Two electrons on a sphere around a magnetic monopole, between two solvable couplings

Two electrons on a sphere that is pierced evenly by five flux quanta have H = ½(π₁² + π₂²) + V, with V = 25/r along the chord r, for unit radius. For a radius of 25 bohr the energy is E/625 hartree. The π are kinetic momenta, every Landau level is kept, and there is no Zeeman term. E is the lowest level with total angular momentum 0, whose states are spatially antisymmetric.

Bounds are rounded outwards (lower ones down, upper ones up), and λ's fraction of the way between the solvable couplings is rounded down. Relative errors come from the printed numbers.

Write the state as f(r) times the free state in the lowest Landau level. On f, H = 5/2 + K + V, and means ⟨…⟩ have the weight r¹¹ on [0, 2]. Here Krᵏ = ¼k(k + 12) rᵏ − k(k + 10) rᵏ⁻². With V = λ/r and ε = E − 5/2, f = Σcₖrᵏ needs k(k + 10)cₖ = λcₖ₋₁ + [¼(k − 2)(k + 10) − ε]cₖ₋₂, with c₀ = 1.

To end at degree 3 the series needs ε = 45/4, and then c₁ = (1/11)λ, c₂ = −15/32 + (1/264)λ², c₃ = −(421/13728)λ + (1/10296)λ³ and c₄ = 255/7168 − (107/128128)λ² + (1/576576)λ⁴. The largest zero of c₄, λ² = 963/4 + √37449, λ ≈ 20.83908, gives the nodeless ground state f ≈ 1 + 1.894r + 1.176r² + 0.2399r³.

To end at degree 4 the series needs ε = 16, and then c₁ = (1/11)λ, c₂ = −2/3 + (1/264)λ², c₃ = −(241/5148)λ + (1/10296)λ³, c₄ = 3/28 − (119/82368)λ² + (1/576576)λ⁴ and c₅ = (47497/10810800)λ − (157/6177600)λ³ + (1/43243200)λ⁵. The largest zero of c₅, λ² = 1099/2 + √(447849/4), λ ≈ 29.73395, gives likewise f ≈ 1 + 2.703r + 2.682r² + 1.161r³ + 0.1855r⁴.

ε(λ) is concave, being a minimum of linear functions, and λ = 25 lies at least 0.46778 of the way from 20.83908 to 29.73395, so ε ≥ 45/4 + 0.46778 × 19/4 ≥ 13.4719. The two exact states, used as trial states, give the tangents 45/4 + 4.16092 × 0.535417 ≤ 13.4779 and 16 − 4.73395 × 0.532718 ≤ 13.4782, whose slopes are their means of 1/r.

At λ = 25 itself, take ε = 13.37, the best from a scan, and stop at degree 4, working with exact coefficients and rounding only for display:
f ≈ 1 + (25/11)r + 1.8103r² + 0.57073r³ + 0.048865r⁴
(K + V − 13.37)f ≈ 0.01166r³ + 0.1285r⁴.
Both are positive, so Barta gives ε ≥ 13.37.
With 14.13 and degree 3:
f ≈ 1 + (25/11)r + 1.7787r² + 0.50614r³
(K + V − 14.13)f ≈ −0.02837r² − 1.458r³.
Their signs differ everywhere, so the mean energy is lower and ε ≤ 14.13.

⟨Krᵏ⟩ = 0 and ⟨r⟩ = 24/13 give ⟨r²⟩ = 24/7, ⟨r³⟩ = 32/5, ⟨r⁴⟩ = 12, ⟨r⁵⟩ = 384/17, ⟨r⁶⟩ = 128/3, ⟨r⁷⟩ = 1536/19 and ⟨r⁸⟩ = 768/5. So Barta's unrounded f has ⟨f²⟩ ≈ 249.13, mean 13.37 + 0.10500379 and variance 0.0001527. The series ends at degree 5 with one change of sign at λ ≈ 23.38, where the second level is therefore at least 85/4, and it rises with λ, so Temple subtracts 0.0001527/(85/4 − 13.47500379).

Against the estimate ε ≈ 13.47498632 from 14 powers:
method | ε | relative error
chord | ≥ 13.4719 | 0.023%
series of degree 4 | ≥ 13.37 | 0.78%
Temple | ≥ 13.4749841 | 1.6×10⁻⁵%
better tangent | ≤ 13.4779 | 0.022%
series of degree 3 | ≤ 14.13 | 4.9%
mean of Barta's f | ≤ 13.475004 | 0.00013%
Hence 15.9749841 ≤ E ≤ 15.975004.